Choosing N-representability conditions beyond P, Q and G: the valence electrons of BGe⁺ at 4.70 Å

BGe⁺, with its nuclei 4.70 Å apart along z. We keep 6 electrons in 8 localized ROHF/def2-SVP orbitals of the triplet, and freeze the other 30. Filled in the mean field: 1 = s(Ge), 2 = s(B). Half filled: 3 = p(Ge), 4 = pz(B). Empty: 5 = p′(Ge), 6 = pz(Ge), 7 = p(B), 8 = p′(B).

H = Σ h_pq E_pq + ½ Σ (pq|rs)(E_pq E_rs − δ_qr E_ps), where E_pq = a_p†a_q + b_p†b_q, and a and b annihilate up and down electrons. Our bounds are for this finite model, defined by these rounded integrals, with h_pq = h_qp, (pq|rs) = (qp|rs) = (rs|pq) and all others zero. Repulsion integrals under 2 were replaced by their mean field. All energies are in millihartree.
h11 = −1946, h22 = −1792, h33 = −1568, h44 = −1552, h55 = −1557, h66 = −1579, h77 = −1561, h88 = −1561, h12 = −3, h14 = −6, h16 = 50, h24 = −28, h26 = −19, h38 = 4, h46 = 3, h57 = −3
(11|11) = 424, (11|22) = 115, (11|33) = 378, (11|44) = 126, (11|55) = 371, (11|66) = 358, (11|77) = 111, (11|88) = 111, (22|22) = 456, (22|33) = 113, (22|44) = 415, (22|55) = 113, (22|66) = 141, (22|77) = 450, (22|88) = 450, (33|33) = 372, (33|44) = 122, (33|55) = 325, (33|66) = 314, (33|77) = 109, (33|88) = 109, (44|44) = 415, (44|55) = 122, (44|66) = 150, (44|77) = 399, (44|88) = 399, (55|55) = 362, (55|66) = 310, (55|77) = 109, (55|88) = 109, (66|66) = 339, (66|77) = 135, (66|88) = 135, (77|77) = 481, (77|88) = 431, (88|88) = 481
(13|13) = 83, (14|14) = 3, (15|15) = 79, (16|16) = 76, (24|24) = 85, (26|26) = 7, (27|27) = 94, (28|28) = 94, (35|35) = 21, (36|36) = 20, (46|46) = 28, (47|47) = 23, (48|48) = 23, (56|56) = 20, (67|67) = 2, (68|68) = 2, (78|78) = 25
(11|14) = −5, (11|24) = 17, (11|26) = −6, (11|38) = −2, (11|46) = −51, (22|14) = 5, (22|16) = −16, (22|26) = 20, (22|46) = 72, (33|14) = −4, (33|24) = 16, (33|26) = −5, (33|38) = −2, (33|46) = −43, (44|14) = 5, (44|16) = −17, (44|24) = −22, (44|26) = 10, (44|46) = 68, (55|14) = −4, (55|24) = 16, (55|26) = −5, (55|46) = −42, (66|14) = −2, (66|16) = −2, (66|24) = 18, (66|26) = −4, (66|46) = −42, (77|14) = 5, (77|16) = −15, (77|24) = −12, (77|26) = 16, (77|46) = 69, (88|14) = 5, (88|16) = −15, (88|24) = −12, (88|26) = 16, (88|46) = 69
(12|16) = −3, (13|28) = 2, (14|16) = −15, (15|27) = 2, (16|24) = −4, (16|46) = −2, (24|26) = 20, (24|46) = −7, (26|46) = 5, (27|47) = −7, (27|67) = 4, (28|48) = −7, (28|68) = 4, (34|36) = −4, (45|56) = −4, (47|67) = 5, (48|68) = 5

How cheaply can we bound the energy E of the lowest triplet to within 15? The variational 2-RDM (two-electron reduced density matrix) lower bound, or bootstrap, is a semidefinite program. Its unknowns are the one- and two-body moments (expectation values), and it minimizes ⟨H⟩ under conditions that the true state meets. The moments that it finds, the minimizer, need not be those of any state. They can be taken real, and averaged over spin rotations and the changes of orbitals' signs that leave H unchanged. For an open shell, averaging over rotations makes the program smaller but the bound weaker. We start with the sum rules ⟨N⟩ = 6, ⟨E_pq N⟩ = 6⟨E_pq⟩ and ⟨S²⟩ = 2, and with ⟨O†O⟩ ≥ 0 for every O that removes two electrons (the P condition), adds two (Q) or moves one (G). At each step we try further conditions, going on to larger ones, up to a limit, if none gains much. We shortlist them by their results, and from that list keep the cheapest that meets the target, or else the cheapest that gains at least half as much as the best.

For orbital 1, say, α1 = a1†a1, β1 = b1†b1, α1′ = 1 − α1, n1 = E11, m1 = 2 − n1, q1 = n1 − 1, S1 is its spin, and z1, s1 and d1 project on zero, single and double occupation. A configuration lists the number of electrons in each orbital. The upper bound comes from a truncated configuration-interaction (CI) trial state, here CI in the configurations 22011000, 20011002, 20011020 and 02211000, at −7281.45. Its main configurations, with their weights rounded down, are 22011000 93.4%, 20011020 2.6%, 20011002 2.6%, 02211000 1.3%. We build several such states with the help of full CI, which is affordable here, and pick one with a small error. Full CI also guides the search, by showing how much is left to gain. Numbers are computed in floating point unless they are called proved. Proved bounds are rounded outwards. Unproved energies and gains can be off by 1 in their last digit, as we round them so that they add up. Working uses the printed numbers, an expectation value given without working uses the unrounded moments, and a 0 may be a small number rounded.

Step 1. P, Q and G give −7344.08, which leaves a gap of 62.63. We show a few of the moments, rounded, in units of 10⁻³. We mostly pick ones that differ a lot from the trial state's, or that a test below depends on.
moment | meaning | trial state | minimizer
n6 | electrons in pz(Ge) | 0 | 764
q4 | excess electrons in pz(B) | 0 | −700
s4 | pz(B) singly occupied | 1000 | 241
z1 | s(Ge) empty | 13 | 45
q4n7 | excess electrons in pz(B) times electrons in p(B) | 0 | −238
S1·S5 | spin correlation of s(Ge) and p′(Ge) | 0 | 17
E64 | an electron from pz(B) to pz(Ge) | 0 | −217
Against the trial state, the minimizer changes the terms of H that move no electrons by +32.7. Among the others, it saves most on moving an electron from pz(B) to pz(Ge) (−33.7), then a pair from s(B) to pz(B) (−25.8), then a pair from s(Ge) to p′(Ge) (−15.1).

Erdahl's T1 condition is ⟨O†O + OO†⟩ ≥ 0 for any sum O of products of three annihilators. The three-body terms cancel. T2 is like T1, but for products of a creator followed by two annihilators. The negative eigenvalues of the whole T1 matrix, over spin orbitals, add up to −234 in those units, with most weight on products of the orbitals 135 (40%), 278 (11%), 136 (10%) and 155 (7%). Those of T2 add up to −1221, led by 1†16 (6%), 1†15 (4%), 2†27 (4%) and 1†14 (4%).

To find the numbered tests, we scan thousands of simple inequalities at the minimizer, and pick a few that it breaks, favouring short ones with a large estimated gain.

(1) X = m2 − q4 − n7 − n8, or 3 less the electrons in s(B), pz(B), p(B) and p′(B), takes integer values, so X² ≥ X.
⟨X⟩ = ⟨m2 − q4 − n7 − n8⟩ = 208 − (−700) − 288 − 287 = 333
⟨X²⟩ = ⟨1 + m2 + n7 + n8 + 2 z2 − s4 + 2 d7 + 2 d8 − 2 m2q4 − 2 m2n7 − 2 m2n8 + 2 q4n7 + 2 q4n8 + 2 n7n8⟩ = 1000 + 208 + 288 + 287 + 2(96) − 241 + 2(29) + 2(29) − 2(−28) − 2(194) − 2(184) + 2(−238) + 2(−238) + 2(1) = 200
⟨½X(X − 1)⟩ = ½(200) − ½(333) = −66.5, which is impossible. The trial state gives 0.

(2) An odd number of electrons in p′(Ge) leaves a net spin. With Y = q5 and T = 2 S1 − S5, Y + 2Tz is odd, so its square is at least 1, and averaging over rotations gives 3Y² + 4T² ≥ 3.
⟨Y²⟩ = ⟨1 − s5⟩ = 1000 − 435 = 565
⟨T²⟩ = ⟨3 s1 + ¾ s5 − 4 S1·S5⟩ = 3(4) + ¾(435) − 4(17) ≈ 270
⟨3Y² + 4T² − 3⟩ = 3(565) + 4(270) − 3000 = −225, which is impossible. The trial state gives 0.

T2′ extends T2 by letting each of its two squares add its own single annihilators, on any of the same orbitals, to O. Braces limit O to some orbitals. Three sets in braces give the orbitals for each of O's three factors. We can ask that a few orbitals have a positive reduced density matrix, with only the electron numbers and spins that the other orbitals can complete. Its higher moments are new unknowns, shared with any other condition on those orbitals. Three-positivity is ⟨O†O⟩ ≥ 0 for every O with terms of degree one and three, with the three-body moments as new unknowns.
A condition's cost is its number of Lagrange multipliers: one for an equation or inequality, and r(r + 1)/2 for each spin block with r rows, which makes 6304 for P, Q and G. Its least eigenvalue is that of its matrix at the current minimizer, in the moments' units, with a row for each distinct product of operators. Its gain is the rise in the bound when we add it and solve again. A density matrix has a row for each allowed state. Higher moments are chosen to make the least eigenvalue as large as possible, even where kept conditions share them.
To search for good orbitals for a type of condition, we estimate the gains of many choices, solve with up to three of the most promising, and list the best. Other candidates may just take the orbitals of a numbered test. In all we solve with 17 conditions, and list 11.
condition | cost | least eigenvalue | gain
(1) alone | 1 | – | 2.66
density matrix of {1,5} | 15 | −8.0 | 1.59
T2 on {1}†{1}{1,3,5,6,7} | 55 | −25 | 4.30
T1 on {1}{3,5}{3,4,6} | 81 | −30 | 1.77
density matrix of {1,5,6} | 104 | −2.4 | 3.47
T1 on {3,5}{1,3,5}{1,4,6} | 281 | −30 | 2.18
T1 on {1,3,4,5,6} | 875 | −30 | 2.38
density matrix of {1,4,5,6} | 879 | −0.71 | 4.54
three-positivity on {1,5,6} | 1094 | −15 | 3.41
T1 on {1,2,3,4,5,6} | 2695 | −30 | 2.56
T2′ on {1,2}†{1,2,4}{4,5,6,7,8} | 3034 | −29 | 7.32
We keep T2 on {1}†{1}{1,3,5,6,7}, and the gap falls to 58.33.

Step 2.
moment | meaning | trial state | minimizer
n6 | electrons in pz(Ge) | 0 | 750
s4 | pz(B) singly occupied | 1000 | 211
z2 | s(B) empty | 53 | 97
q4n7 | excess electrons in pz(B) times electrons in p(B) | 0 | −254
E64 | an electron from pz(B) to pz(Ge) | 0 | −223

The negative eigenvalues of T2 add up to −1183, led by 7†66 (5%), 2†27 (5%), 2†26 (5%) and 1†16 (4%).

(3) The spin of p(B) can couple to s(B) only while that holds one electron, and S2·S7 is −¾ in a singlet and ¼ in a triplet. So S2·S7 ≤ ¼ s2.
⟨¼ s2 − S2·S7⟩ = ¼(15) − 15 = −11.25, which is impossible. The trial state gives 0.

(4) An odd number of electrons in s(B), pz(B), p(B) and p′(B) leaves a net spin. With Y = m2 − q4 − n7 − n8 and T = S2 + S4 − S7 − S8, Y + 2Tz is odd, so 3Y² + 4T² ≥ 3.
⟨Y²⟩ = ⟨1 + m2 + n7 + n8 + 2 z2 − s4 + 2 d7 + 2 d8 − 2 m2q4 − 2 m2n7 − 2 m2n8 + 2 q4n7 + 2 q4n8 + 2 n7n8⟩ = 1000 + 208 + 308 + 298 + 2(97) − 211 + 2(28) + 2(29) − 2(−27) − 2(195) − 2(189) + 2(−254) + 2(−247) + 2(1) = 197
⟨T²⟩ = ⟨¾ s2 + ¾ s4 + ¾ s7 + ¾ s8 + 2 S2·S4 − 2 S2·S7 − 2 S2·S8 − 2 S4·S7 − 2 S4·S8 + 2 S7·S8⟩ = ¾(15) + ¾(211) + ¾(251) + ¾(240) + 2(0) − 2(15) − 2(14) − 2(11) − 2(13) + 2(0) ≈ 432
⟨3Y² + 4T² − 3⟩ = 3(197) + 4(432) − 3000 = −681, which is impossible. The trial state gives 0.

We solve with 10 conditions, and list 7.
condition | cost | least eigenvalue | gain
(3) alone | 1 | – | 0.11
(4) alone | 1 | – | 1.52
(3) for every choice of orbitals | 56 | – | 0.93
T2′ on {1,4,6} | 606 | −19 | 0.61
density matrix of {2,4,7,8} | 879 | −0.59 | 11.26
three-positivity on {2,7,8} | 1094 | −8.4 | 1.38
T2′ on {1,2}†{1,2,4}{4,5,6,7,8} | 3034 | −20 | 4.01
We keep the density matrix of {2,4,7,8}, and the gap falls to 47.07.

Step 3.
moment | meaning | trial state | minimizer
n6 | electrons in pz(Ge) | 0 | 705
q5 | excess electrons in p′(Ge) | 0 | −545
s5 | p′(Ge) singly occupied | 1000 | 440
S5·S6 | spin correlation of p′(Ge) and pz(Ge) | 0 | 58
E64 | an electron from pz(B) to pz(Ge) | 0 | −259

The negative eigenvalues of T1 add up to −625, led by 135 (15%), 138 (6%), 158 (5%) and 148 (5%). Those of T2 add up to −2273, led by 2†26 (4%), 2†25 (4%), 2†24 (3%) and 2†18 (3%).

(5) Let T = S3 + S5, the spin of p(Ge) and p′(Ge), and R = S − T. They must couple to spin 1, so T·S = ½(S² + T² − R²) is 0 if T² = 0, and otherwise has these ranges: T² = ¾, −½ to 1; T² = 2, −1 to 2. So 4 T² − 3 T·S ≥ 0.
⟨T²⟩ = ⟨¾ s3 + ¾ s5 + 2 S3·S5⟩ = ¾(111) + ¾(440) + 2(0) ≈ 413
⟨T·R⟩ = ⟨S1·S3 + S2·S3 + S3·S4 + S3·S6 + S3·S7 + S3·S8 + S1·S5 + S2·S5 + S4·S5 + S5·S6 + S5·S7 + S5·S8⟩ = 1 + 7 + 28 + 29 + 6 + 9 + 1 + 26 + 90 + 58 + 1 + 9 = 265
With T·S = T² + T·R, ⟨4 T² − 3 T·S⟩ = ⟨T² − 3 T·R⟩ = 413 − 3(265) = −382, which is impossible. The trial state gives 0.

(6) X = m1 − n3 − q5, or 3 less the electrons in s(Ge), p(Ge) and p′(Ge), takes integer values, so X² ≥ X.
⟨X⟩ = ⟨m1 − n3 − q5⟩ = 75 − 146 − (−545) = 474
⟨X²⟩ = ⟨1 + m1 + n3 + 2 z1 + 2 d3 − s5 − 2 m1n3 − 2 m1q5 + 2 n3q5⟩ = 1000 + 75 + 146 + 2(36) + 2(18) − 440 − 2(109) − 2(7) + 2(−146) = 365
⟨½X(X − 1)⟩ = ½(365) − ½(474) = −54.5, which is impossible. The trial state gives 0.

Doublet or quartet limits O to that spin.
We solve with 18 conditions, and list 12. From a long list like this one we also drop some at random, but never the best of all.
condition | cost | least eigenvalue | gain
(5) for every choice of orbitals | 28 | – | 3.11
(6) for every choice of orbitals | 56 | – | 0.85
density matrix of {1,3,5} | 104 | −1.3 | 1.65
T2 on {2,4,6} | 423 | −32 | 1.34
T1 on {1,2,3,5,6} | 875 | −19 | 1.30
density matrix of {2,4,5,6} | 879 | −1.3 | 3.86
T1 on {1,2,3,4,5,6,7} | 6958 | −24 | 3.02
T2 on {2,4,5,6,7} | 9150 | −50 | 1.85
quartet T2 on {1,2,4,6,8}†{1,3,4,5,6,7,8}{2,3,4,5,6,7,8} | 9870 | −18 | 0.86
all of T1 | 15792 | −24 | 3.49
T2 on {1,2,3,4,7,8}†{1,2,6}{1,3,4,5,6,8} | 22623 | −40 | 3.76
T2 on {1,2,3,4,6,7,8}†{1,2,5,6}{3,4,5,6,7,8} | 58464 | −51 | 3.82
We keep (5) for every choice of orbitals, and the gap falls to 43.96.

Step 4.
moment | meaning | trial state | minimizer
n6 | electrons in pz(Ge) | 0 | 637
s4 | pz(B) singly occupied | 1000 | 446
m1n3 | holes in s(Ge) times electrons in p(Ge) | 53 | 97
n3q5 | electrons in p(Ge) times excess electrons in p′(Ge) | 0 | −159
E64 | an electron from pz(B) to pz(Ge) | 0 | −240
Against the trial state, the minimizer changes the terms of H that move no electrons by +53.5. Among the others, it saves most on moving an electron from pz(B) to pz(Ge) (−48.9), then a pair from s(B) to pz(B) (−16.1).

The negative eigenvalues of T1 add up to −279, led by 136 (12%), 266 (12%), 246 (8%) and 166 (8%). Those of T2 add up to −1281, led by 2†26 (6%), 2†24 (4%), 1†12 (4%) and 1†16 (4%).

(7) This tests the spins and occupations of s(Ge), p(Ge) and p′(Ge) with the T1 operators u = a1a3b5 and v = a1b3a5, writing (u,v) for ⟨u†v + vu†⟩.
(u,u) = ⟨α1α3β5 + α1′α3′β5′⟩ = ⟨¼ m1 + ¼ n3 − ¼ m1n3 − ¼ m1q5 + ¼ n3q5 + ⅓ S1·S3 − ⅓ S1·S5 − ⅓ S3·S5⟩ = ¼(71) + ¼(176) − ¼(97) − ¼(−7) + ¼(−159) + ⅓(1) − ⅓(1) − ⅓(4) ≈ −1.8, which is already impossible
(v,v) = ⟨α1β3α5 + α1′β3′α5′⟩ = ⟨¼ m1 + ¼ n3 − ¼ m1n3 − ¼ m1q5 + ¼ n3q5 − ⅓ S1·S3 + ⅓ S1·S5 − ⅓ S3·S5⟩ = ¼(71) + ¼(176) − ¼(97) − ¼(−7) + ¼(−159) − ⅓(1) + ⅓(1) − ⅓(4) ≈ −1.8, which is already impossible
(u,v) = ⟨−a3†b5†b3a5⟩ = ⟨⅔ S3·S5⟩ = ⅔(4) ≈ 2.7
For O = u − v, (O,O) = −1.8 + (−1.8) − 2(2.7) = −9, which is impossible. The trial state gives 0.

condition | cost | least eigenvalue | gain
density matrix of {1,3,5} | 104 | −0.43 | 1.04
density matrix of {2,4,5,6} | 879 | −0.78 | 2.29
T2 on {1,2,4}†{1,2,4,6}{2,4,5,6,7} | 5274 | −33 | 3.08
all of T1 | 15792 | −27 | 2.43
three-positivity on {2,4,6,7,8} | 21330 | −21 | 26.97
We keep three-positivity on {2,4,6,7,8}, and the gap falls to 16.99.

Step 5. The unit is now 10⁻⁴.
moment | meaning | trial state | minimizer
q5 | excess electrons in p′(Ge) | 0 | −3938
s5 | p′(Ge) singly occupied | 10000 | 5988
z1 | s(Ge) empty | 132 | 358
m1n6 | holes in s(Ge) times electrons in pz(Ge) | 0 | 1209
E64 | an electron from pz(B) to pz(Ge) | 0 | −1736

The negative eigenvalues of T1 add up to −3294, led by 136 (15%), 166 (11%), 135 (10%) and 156 (9%). Those of T2 add up to −18162, led by 1†12 (4%), 2†16 (4%), 1†16 (4%) and 1†14 (3%).

(8) This tests the amplitude for moving a pair from p(Ge) to pz(Ge) with the T1 operators u = a1a6b6, v = a1a3b3, w = a1b4a6 and x = a1a4b6.
(u,u) = ⟨α1α6β6 + α1′α6′β6′⟩ = ⟨½ m1 + d6 − ½ m1n6⟩ = −114, which is already impossible
(v,v) = ⟨α1α3β3 + α1′α3′β3′⟩ = ⟨½ m1 + d3 − ½ m1n3⟩ = 25
(w,w) = ⟨α1β4α6 + α1′β4′α6′⟩ = ⟨¼ m1 + ¼ n6 − ¼ m1q4 − ¼ m1n6 + ¼ q4n6 − ⅓ S1·S4 + ⅓ S1·S6 − ⅓ S4·S6⟩ = 226
(x,x) = ⟨α1α4β6 + α1′α4′β6′⟩ = ⟨¼ m1 + ¼ n6 − ¼ m1q4 − ¼ m1n6 + ¼ q4n6 + ⅓ S1·S4 − ⅓ S1·S6 − ⅓ S4·S6⟩ = 206
(u,v) = ⟨a6†b6†b3a3⟩ = ⟨½ E63²⟩ = 102
(u,w) = ⟨b6†b4α1′ − b6†b4α6⟩ = ⟨−½ E64n6 + ⅓ E64m1 − ⅙ E61E14⟩ = −114
(u,x) = ⟨−a6†a4α1′ + a6†a4β6⟩ = ⟨½ E64n6 − ⅙ E64m1 − ⅙ E61E14⟩ = 60
(v,w) = ⟨−a3†b3†b4a6⟩ = ⟨−½ E34E36⟩ = −6
(v,x) = ⟨a3†b3†b6a4⟩ = ⟨½ E34E36⟩ = 6
(w,x) = ⟨−a4†b6†b4a6⟩ = ⟨⅔ S4·S6⟩ = −45
For O = 6u − 3v + 2w − x, (O,O) = 36(−114) + 9(25) + 4(226) + 206 − 36(102) + 24(−114) − 12(60) − 12(−6) + 6(6) − 4(−45) = −9609, which is impossible. The trial state gives 5078.

(9) This tests the amplitude for moving two electrons from s(Ge) and s(B) to pz(B) and pz(Ge) with the T2′ operators u = a1E16, v = m1a6 and w = E42a1.
(u,u) = ⟨m1 − z1 − 2 S1·S6⟩ = 362
(v,v) = ⟨m1 + 2 z1⟩ = 1444
(w,w) = ⟨1 − ½ m1 − ½ m2 − q4 + ½ m1m2 + ½ m1q4 + ½ m2q4 − 2 S2·S4⟩ = 10594
(u,v) = ⟨½ m1 + z1⟩ = 722
(u,w) = ⟨E61E42⟩ = 1859
(v,w) = ⟨½ E61E42⟩ = 930
For O = 11u − 5v − w, (O,O) = 121(362) + 25(1444) + 10594 − 110(722) − 22(1859) + 10(930) = −20522, which is impossible. The trial state gives 9473.

We solve with 7 conditions, and list 6.
condition | cost | least eigenvalue | gain
(9) with any coefficients | 6 | −165 | 0.52
T1 on {1}{3,6}{3,4,6} | 42 | −201 | 0.64
T2′ on {1,4}†{1}{2,6} | 146 | −137 | 0.60
density matrix of {1,3,4,6} | 879 | −4.9 | 1.92
three-positivity on {1,2,4,5,6} | 21330 | −271 | 2.65
T2 on {1,3,4,5,7,8}†{1,2,4,6}{1,3,5,7,8} | 34050 | −196 | 1.68
We keep three-positivity on {1,2,4,5,6}, and the gap falls to 14.34.

These five additions cost 43622, and meet the target. Leaving out each addition in turn would lose 1.48, 2.44, 0.70, 24.31 and 2.65. For comparison, P, Q and G would leave 59.78 with all of T1 at a cost of 15792, or 49.38 with all of T2′ at a cost of 164856.

For the member of the multiplet with Sz = S, which S₊ annihilates, instead of the average over rotations, P, Q and G alone would cost 18200 and leave an energy gap of 48.53.

For the conditions that we kept, the Lagrange multipliers write H as a constant plus terms with nonnegative expectation values (a sum-of-squares certificate, too long to print). Rounding them and the trial state, checking in exact arithmetic and rounding the result outwards proves −7295.80 ≤ E ≤ −7281.45.
Evaluating the certificate in the trial state shows where the remaining gap is, rounded so as to add up: 0.38 in P, 8.31 in Q, 1.61 in G, 0.25 in the density matrix of {2,4,7,8}, 1.91 in three-positivity on {2,4,6,7,8} and 1.88 in three-positivity on {1,2,4,5,6}. The other conditions have under 0.01 each. Full CI gives −7292.16, so 10.71 of the gap is the trial state's own error.